Three protons and three neutrons in the 0d5/2 shell with J = 0 and J = 5 pairing: bounds on the lowest I = 7, T = 0 level

Three protons and three neutrons occupy one j = 5/2 orbit, a finite basis of 12 states, as in the simplest model of ²²Na on a ¹⁶O core. In MeV,
H = −n₀ − n₅,
where n_J counts the pairs of angular momentum J = 0, …, 5 (isospin 1 for even J, 0 for odd). Bound E, the lowest of the two levels with total spin I = 7 and isospin T = 0.

Bounds are rounded outwards (lower ones down, upper ones up). Gaps and percentages come from the printed numbers.

⟨H⟩ depends only on the mean n_J ≥ 0, so minimizing it under any conditions that every state obeys bounds E from below. There are 6·5/2 = 15 pairs, so E ≥ 15·(−1) = −15. Written as a sum over pairs, T² fixes Y = n₀ + n₂ + n₄ at T(T + 1)/2 + 3·6·4/8 = 9. Likewise I² fixes X = 2 n₁ + 6 n₂ + 12 n₃ + 20 n₄ + 30 n₅ at I(I + 1) + 6·4·j(j + 1) = 56 + 210 = 266. These sum rules give −10.70, at n₀ = 47/10, n₄ = 43/10 and n₅ = 6.

The square of the rank-k multipole operator (k = 2, …, 5) can't be negative. Recoupled into pairs, it is G_k = 6 + 2 Σ R_k(J) n_J ≥ 0, with R_k(J) = −6(−1)^J{5/2 5/2 J; 5/2 5/2 k} (a 6j symbol). The isovector one (k ≥ 1) is G′_k = 18 + 2 (Σ_(J even) − 3 Σ_(J odd)) R_k(J) n_J ≥ 0. The SO(5) quasi-spin Casimir gives n₀ = [(6 − v)(12 − v)/4 + t(t + 1)]/6 at seniority v and reduced isospin t. State counting allows (v, t) = (4, 1) and (6, 0), with n₀ = 1 and 0, so n₀ ≤ 1.

Of these 10 inequalities the minimum violates four. Each step imposes the violated one that raises the bound most. Bounds come from the unrounded minima.
1. Imposing n₀ ≤ 1 gives E ≥ −7.00, at n₀ = 1, n₂ = 37/7, n₄ = 19/7 and n₅ = 6. In its place, G′₁ (which was −16) would give −7.73, G₅ (which was −3.6) would give −8.64 and G₃ (which was −5.9) would give −9.06.
2. G′₁ = 18 − (70 n₀ − 186 n₁ + 46 n₂ − 66 n₃ − 10 n₄ + 150 n₅)/35 is −15.9 there. Imposing G′₁ ≥ 0 gives E ≥ −5.76, at n₀ = 1, n₁ ≈ 1.24, n₂ = 157/56, n₄ = 291/56 and n₅ ≈ 4.76.
Now all 10 hold. The linear program's multipliers give a certificate, in which no term after the first is negative in this sector. Using Σ n_J = 15,
H = −645/112 + (5/14) n₃ + (1 − n₀) + (5/64) G′₁ + (31/56) (Y − 9) − (1/112) (X − 266) ≥ −645/112.
Leaving out one group at a time, the linear program falls to −7.00 without the G′_k and to −6.32 without seniority, and can spare the even-rank G_k or the odd-rank G_k.

Trial states in this sector bound E from above. The best I = 7, T = 0 vector in 5 determinants (5 ms), with n_J ≈ 1.00, 0.69, 2.21, 1.32, 5.79, 3.99, gives E ≤ −4.992. (A state of greatest G₂ does as well, to two decimals.) The best vector's excess of 0.768 MeV over −5.76 comes from the certificate's terms (multiplier times value in the unrounded state), led by (5/14)·1.32 for n₃ (61%) and (5/64)·3.77 for G′₁ (38%). The other 1% is rounding.

For O of the form a†a†a† (T1) or a†a†a (T2), the three-body terms of O†O + OO† ≥ 0 cancel, which leaves 25 matrix conditions on the n_J, of size ≤ 6. Step 2 violates eleven, above all T2 at rank 1/2 and isospin 1/2. That one implies −16 n₀ − 127 n₁ + 110 n₂ + 260 n₃ − 59 n₄ − 21 n₅ ≥ 0, where step 2 has −272, and this cut alone gives −5.49. With all 25, a minimum (uncertified) has n_J ≈ 1.00, 0.68, 2.31, 1.26, 5.69, 4.06.
conditions | E ≥ | gap | time
sum rules | −10.70 | 457% | <1 ms
linear program | −5.76 | 61% | <1 ms
+ T1 | −5.40 | 33% | 10 ms
+ T2 | −5.062 | 5.6% | 50 ms
Gaps to the upper bound are shares of the 1.249 MeV of binding below −3.743, the mean energy of all T = 0 states. So −5.062 ≤ E ≤ −4.992 MeV, with the lower bound from the T2 row, whose own certificate isn't printed.

Nearby spins have these numbers of levels, two lower bounds and upper bound.
I | levels | linear program | + T1, T2 | E ≤
1 | 3 | −5.95 | −4.80 | −4.26
2 | 1 | −5.32 | −4.51 | −3.31
3 | 5 | −6.04 | −5.20 | −4.77
4 | 2 | −5.44 | −4.74 | −4.64
5 | 3 | −6.20 | −5.55 | −5.30
6 | 2 | −5.64 | −4.94 | −3.99
7 | 2 | −5.76 | −5.07 | −4.99
9 | 1 | −4.90 | −4.31 | −4.30
The lowest T = 0 level lies at or below −5.30. Run on all 8 possible spins, the linear program leaves I ≤ 7 for it, the least bound among the rest being −4.90 at I = 9. Adding T1 and T2 proves that I = 5, the least bound among the rest being −5.20 at I = 3.